One electron on the bare nuclei of C₂H₅NO (SMILES CNC=O)

The 9 nuclei of C₂H₅NO are fixed by this idealized Z-matrix, in bohr and degrees:
C1
N2 C1 2.7
C3 N2 2.6 C1 121
O4 C3 2.3 N2 126 C1 −5
H5 C1 2.05 N2 111 C3 35
H6 C1 2.05 N2 109 C3 155
H7 C1 2.05 N2 109 C3 −85
H8 N2 1.9 C1 119 H5 −155
H9 C3 2.1 N2 112 C1 175
One nonrelativistic electron in ℝ³ has H = −½Δ − Σ Zᵢ/rᵢ in atomic units. We enclose the deepest levels of this ion, C₂H₅NO³¹⁺.

Bounds are rounded outwards (lower ones down, upper ones up). Percentages come from the printed numbers.

Near a nucleus Z, the other 8 attract by Φ + U₁ + U₂ + …, where the multipole Uₗ has the angular mean square (Mₗrˡ)²/(2l+1), so M₁ is the field. Its 1s level should be near e = −Z²/2 − Φ. Distances are shown rounded, but all sums use them unrounded.
C1: Φ = 7/2.7 + 6/4.61 + 8/5.36 + 3×1/2.05 + 1/3.98 + 1/6.40 ≈ 7.255, so e ≈ −25.255. The fields, 0.96 from N2, 0.28 from C3, 0.28 from O4, 0.24 from H5 and 4 more, combine to M₁ = 1.26; M₂ = 0.309 and M₃ = 0.234.
N2: Φ = 6/2.7 + 6/2.6 + 8/4.37 + 1/3.93 + 2×1/3.89 + 1/1.9 + 1/3.91 ≈ 7.913, so e ≈ −32.413. The fields, 0.89 from C3, 0.82 from C1, 0.42 from O4, 0.28 from H8 and 4 more, combine to M₁ = 1.02; M₂ = 0.501 and M₃ = 0.266.
C3: Φ = 6/4.61 + 7/2.6 + 8/2.3 + 1/4.94 + 1/6.22 + 1/5.49 + 1/3.90 + 1/2.1 ≈ 8.749, so e ≈ −26.749. The fields, 1.5 from O4, 1.0 from N2, 0.28 from C1, 0.23 from H9 and 4 more, combine to M₁ = 1.26; M₂ = 0.773 and M₃ = 0.402.
O4: Φ = 6/5.36 + 7/4.37 + 6/2.3 + 1/4.86 + 1/7.22 + 1/6.03 + 1/6.01 + 1/3.85 ≈ 6.266, so e ≈ −38.266. The fields, 1.1 from C3, 0.37 from N2, 0.21 from C1, 0.067 from H9 and 4 more, combine to M₁ = 1.73; M₂ = 0.565 and M₃ = 0.221.

Cutting space into disjoint balls and their exterior, with Neumann conditions, lowers every level. For a nucleus alone in a ball of radius d, the slopes of hydrogen's regular s and p solutions at Zd give floors, in units of Z²: O (d = 1.1) has its first two levels above −0.501×64 and −0.151×64; N (d = 0.8) has its first two levels above −0.503×49 and −0.181×49; C (d = 0.9) has its first two levels above −0.504×36 and −0.183×36; H (d = 0.6) has no level under −2.557. In C3's ball the others attract by at most Σ Z/(distance − 0.9) ≈ 6/3.71 + 7/1.7 + 8/1.4 + 1/4.04 + 1/5.32 + 1/4.59 + 1/2.998 + 1/1.2, which rounds up to 13.3. The exterior's potential is harmonic, so it is lowest on some ball's surface. For each ball, here are that attraction, the floors under its first two levels, and the floor under the potential on its surface.
ball | others | first | second | surface
C1 | 10.5 | −28.7 | −17.1 | −17.2
N2 | 11.0 | −35.7 | −19.9 | −19.8
C3 | 13.3 | −31.5 | −19.9 | −20.0
O4 | 9.8 | −41.9 | −19.5 | −17.1
H8 (the worst H) | 11.5 | −14.1 | – | −13.2
So at most 4 levels lie under ρ = −20, set by C3's surface, and the ground energy is at least −41.9, against −512 for the united atom.

With that count, Temple's lower bound lies about σ²/(−20 − e) under the energy of a trial function with variance σ². A plain 1s has σ² ≈ M₁²/Z² + 9M₂²/2Z⁴ + 45M₃²/Z⁶. The factor 1 + Σ Uₗ(1/(lZ²) + r/((l+1)Z)), over l ≤ L, cancels those multipoles and gains about 9M₁²/4Z⁴ + 15M₂²/2Z⁶ + 525M₃²/8Z⁸.
C1: σ² ≈ 1.26²/36 + 0.309²/288 + 0.234²/1037 ≈ 0.044, and with every remainder bounded it is at most 0.045, costing 0.045/5.26 = 0.0086. Polarizing gains 0.0028 + 1.5×10⁻⁵ + 2.1×10⁻⁶, and leaves σ² ≤ 0.00070, 0.00017, 9.1×10⁻⁵ for L = 1, 2, 3.
N2: σ² ≈ 1.02²/49 + 0.501²/534 + 0.266²/2614 ≈ 0.022, and with every remainder bounded it is at most 0.022, costing 0.022/12.4 = 0.0018. Polarizing gains 0.00097 + 1.6×10⁻⁵ + 8.1×10⁻⁷, and leaves σ² ≤ 0.00055, 4.3×10⁻⁵, 9.9×10⁻⁶ for L = 1, 2, 3.
C3: σ² ≈ 1.26²/36 + 0.773²/288 + 0.402²/1037 ≈ 0.046, and with every remainder bounded it is at most 0.048, costing 0.048/6.75 = 0.0071. Polarizing gains 0.0028 + 9.6×10⁻⁵ + 6.3×10⁻⁶, and leaves σ² ≤ 0.0026, 0.00035, 0.00012 for L = 1, 2, 3.
O4: σ² ≈ 1.73²/64 + 0.565²/910 + 0.221²/5825 ≈ 0.047, and with every remainder bounded it is at most 0.048, costing 0.048/18.3 = 0.0026. Polarizing gains 0.0016 + 9.1×10⁻⁶ + 1.9×10⁻⁷, and leaves σ² ≤ 0.00050, 3.5×10⁻⁵, 2.3×10⁻⁵ for L = 1, 2, 3.

Lehmann's method treats the 4 functions together: if (H−λ)(H−ρ) is negative on the span of m of them, m levels lie between λ and ρ. Terms between sites are bounded by Cauchy–Schwarz. This and Ritz's upper bounds take 0.4 s of interval arithmetic. The table has each level's enclosure without polarization, its widths before rounding as L grows, and the best enclosure.
level | near | L=0 | widths at L=1, 2, 3 | best | width/Φ
1 | O4 | [−38.2683, −38.2656] | 3×10⁻⁵, 2×10⁻⁶, 1×10⁻⁶ | [−38.267356, −38.267354] | 3×10⁻⁵%
2 | N2 | [−32.4146, −32.4127] | 4×10⁻⁵, 3×10⁻⁶, 7×10⁻⁷ | [−32.4137552, −32.4137544] | 1×10⁻⁵%
3 | C3 | [−26.7562, −26.7491] | 0.0004, 5×10⁻⁵, 2×10⁻⁵ | [−26.75206, −26.75203] | 0.0003%
4 | C1 | [−25.2637, −25.2551] | 0.0001, 3×10⁻⁵, 2×10⁻⁵ | [−25.25790, −25.25788] | 0.0003%

The C levels spread over at least 1.49, from C3 up to C1. To more digits C3's e is in [−26.7491631, −26.7491630], so level 3 lies between 0.00286 and 0.00290 below it. The balls' −41.9 was 9.5% too low.